The order of the low levels of BeH₂⁴⁺ (line with spacings R and 3R/2, R = 1.25 bohr)

Two electrons move in the continuum around fixed nuclei: Be, H(1) and H(2) lie on a line in that order, with spacings R and 3R/2, where R = 1.25. In atomic units Ĥ = h₁ + h₂ + 1/r₁₂, with h = −∇²/2 − 4/r_Be − 1/r_H(1) − 1/r_H(2). Energies omit the nuclear repulsion, 4/1.25 + 1/1.875 + 4/3.125 ≈ 5.013. The point group is C∞v, of whose rotations about the z axis only multiples of 45° are used to sort the states. Levels are numbered 1¹Σ⁺, 2¹Σ⁺, … in each sector. How much of their order can be proved?

Bounds are rounded outwards (lower ones down, upper ones up). Gaps come from the printed numbers.

The states of h below −0.82 are counted by the eigenvalues above 1 of its Birman–Schwinger kernel. Expanding that in 1950 Sturmians, with a bound on the rest, shows that eigenvalue number 32 is at most 0.978, so there are only 31: 11×σ + 6×π + 3×δ + φ. Gaussian orbitals |i⟩ approximate those, and 7×σ + 3×π + δ more allow for correlation. Bounds on their residuals prove h ≥ Σ eᵢ|i⟩⟨i| − 0.82(1 − P), where P projects on all 46. These are the main ones used below, with their radius about the centre of charge, their mean inverse distance from each kind of centre (which shows where they sit) and their e:

orbital | √⟨r²⟩ | ⟨1/r_Be⟩ | ⟨1/r_H(1)⟩ | ⟨1/r_H(2)⟩ | e
1σ | 0.837 | 4.00 | 0.81 | 0.32 | −9.128
2σ | 1.02 | 1.02 | 1.52 | 0.47 | −3.717
1π | 1.39 | 1.05 | 0.71 | 0.33 | −2.989
3σ | 1.86 | 1.05 | 0.51 | 0.27 | −2.754
4σ | 2.2 | 0.54 | 0.68 | 1.04 | −2.307
2π | 2.1 | 0.55 | 0.61 | 0.44 | −1.817
5σ | 2.3 | 0.56 | 0.72 | 0.38 | −1.774
1δ | 2.3 | 0.52 | 0.48 | 0.31 | −1.608
3π | 3.0 | 0.50 | 0.41 | 0.25 | −1.496
6σ | 2.7 | 0.53 | 0.55 | 0.74 | −1.456

Without repulsion a configuration has its bare energy, the sum of its e. A state with an electron outside P is only known to lie above −9.128 − 0.82 = −9.948, a ceiling on every bound from these orbitals. Bazley's projection restores part of the repulsion: by Cauchy–Schwarz, 1/r₁₂ is at least the operator that is (Q r₁₂ Q)⁻¹ on a set Q of configurations and 0 elsewhere, so that replacement lowers every level. Here Q holds all 2116 products, and the true Ĥ in the same space gives upper bounds (22 s). Each gap is relative to the level's distance below the one-electron ion at −9.126.

level | leading configuration (uncertified) | its bare energy | lower | upper | gap
1¹Σ⁺ | (1σ)² 98% | −9.128 − 9.128 = −18.256 | −16.065 | −15.904 | 2.4%
1³Σ⁺ | 1σ 2σ 97% | −9.128 − 3.717 = −12.845 | −12.037 | −12.028 | 0.31%
2¹Σ⁺ | 1σ 2σ 93% | −9.128 − 3.717 = −12.845 | −11.945 | −11.917 | 1.0%
1³Π | 1σ 1π 95% | −9.128 − 2.989 = −12.117 | −11.252 | −11.240 | 0.57%
1¹Π | 1σ 1π 91% | −9.128 − 2.989 = −12.117 | −11.183 | −11.158 | 1.2%
2³Σ⁺ | 1σ 3σ 95% | −9.128 − 2.754 = −11.882 | −11.099 | −11.089 | 0.51%
3¹Σ⁺ | 1σ 3σ 83% | −9.128 − 2.754 = −11.882 | −11.011 | −10.987 | 1.3%
3³Σ⁺ | 1σ 4σ 93% | −9.128 − 2.307 = −11.435 | −10.987 | −10.977 | 0.54%
4¹Σ⁺ | 1σ 4σ 82% | −9.128 − 2.307 = −11.435 | −10.953 | −10.932 | 1.2%
2³Π | 1σ 2π 90% | −9.128 − 1.817 = −10.945 | −10.455 | −10.440 | 1.1%
2¹Π | 1σ 2π 87% | −9.128 − 1.817 = −10.945 | −10.441 | −10.423 | 1.4%
4³Σ⁺ | 1σ 5σ 88% | −9.128 − 1.774 = −10.902 | −10.404 | −10.390 | 1.1%
5¹Σ⁺ | 1σ 5σ 87% | −9.128 − 1.774 = −10.902 | −10.397 | −10.381 | 1.3%
1³Δ | 1σ 1δ 92% | −9.128 − 1.608 = −10.736 | −10.267 | −10.254 | 1.2%
1¹Δ | 1σ 1δ 92% | −9.128 − 1.608 = −10.736 | −10.267 | −10.253 | 1.2%
3³Π | 1σ 3π 89% | −9.128 − 1.496 = −10.624 | −10.186 | −10.176 | 0.95%
3¹Π | 1σ 3π 85% | −9.128 − 1.496 = −10.624 | −10.173 | −10.158 | 1.5%
5³Σ⁺ | 1σ 6σ 75% | −9.128 − 1.456 = −10.584 | −10.143 | −10.117 | 2.6%

The same calculation puts every other level at −10.112 or above, so exactly 5·1 + 4·2 + 5·3 + 4·6 = 52 states lie lower, counting each level's spin and spatial degeneracy. The proved order is 1¹Σ⁺ < 1³Σ⁺ < 2¹Σ⁺ < 1³Π < 1¹Π < 2³Σ⁺ < {3¹Σ⁺, 3³Σ⁺} < 4¹Σ⁺ < {2³Π, 2¹Π} < {4³Σ⁺, 5¹Σ⁺} < {1³Δ, 1¹Δ} < 3³Π < 3¹Π < 5³Σ⁺, with overlapping enclosures in braces.

Separate Temple–Lehmann bounds with correlated Gaussians narrow 1¹Σ⁺ to [−15.9123562, −15.9123414], 1³Σ⁺ to [−12.029211, −12.029056] and 1³Π to [−11.241947, −11.241505].

Where one configuration makes up at least half of both a triplet and a singlet of the same symmetry, the best of these enclosures test Hund's rule. The means are those of the pure configuration in each spin:

configuration | levels | ⟨r₁₂⟩ | ⟨1/r₁₂⟩ | singlet − triplet | lower level
1σ 2σ | 1³Σ⁺, 2¹Σ⁺ | 1.36, 1.31 | 0.862, 1.02 | [0.084056, 0.112211] | triplet
1σ 1π | 1³Π, 1¹Π | 1.28, 1.21 | 0.939, 1.09 | [0.058505, 0.083947] | triplet
1σ 3σ | 2³Σ⁺, 3¹Σ⁺ | 1.43, 1.39 | 0.839, 1.01 | [0.078, 0.112] | triplet
1σ 4σ | 3³Σ⁺, 4¹Σ⁺ | 2.61, 2.60 | 0.481, 0.531 | [0.024, 0.055] | triplet
1σ 2π | 2³Π, 2¹Π | 2.27, 2.27 | 0.535, 0.559 | [−0.001, 0.032] | undecided
1σ 5σ | 4³Σ⁺, 5¹Σ⁺ | 2.25, 2.25 | 0.545, 0.557 | [−0.007, 0.023] | undecided
1σ 1δ | 1³Δ, 1¹Δ | 2.24, 2.24 | 0.519, 0.523 | [−0.013, 0.014] | undecided
1σ 3π | 3³Π, 3¹Π | 2.63, 2.62 | 0.480, 0.510 | [0.003, 0.028] | triplet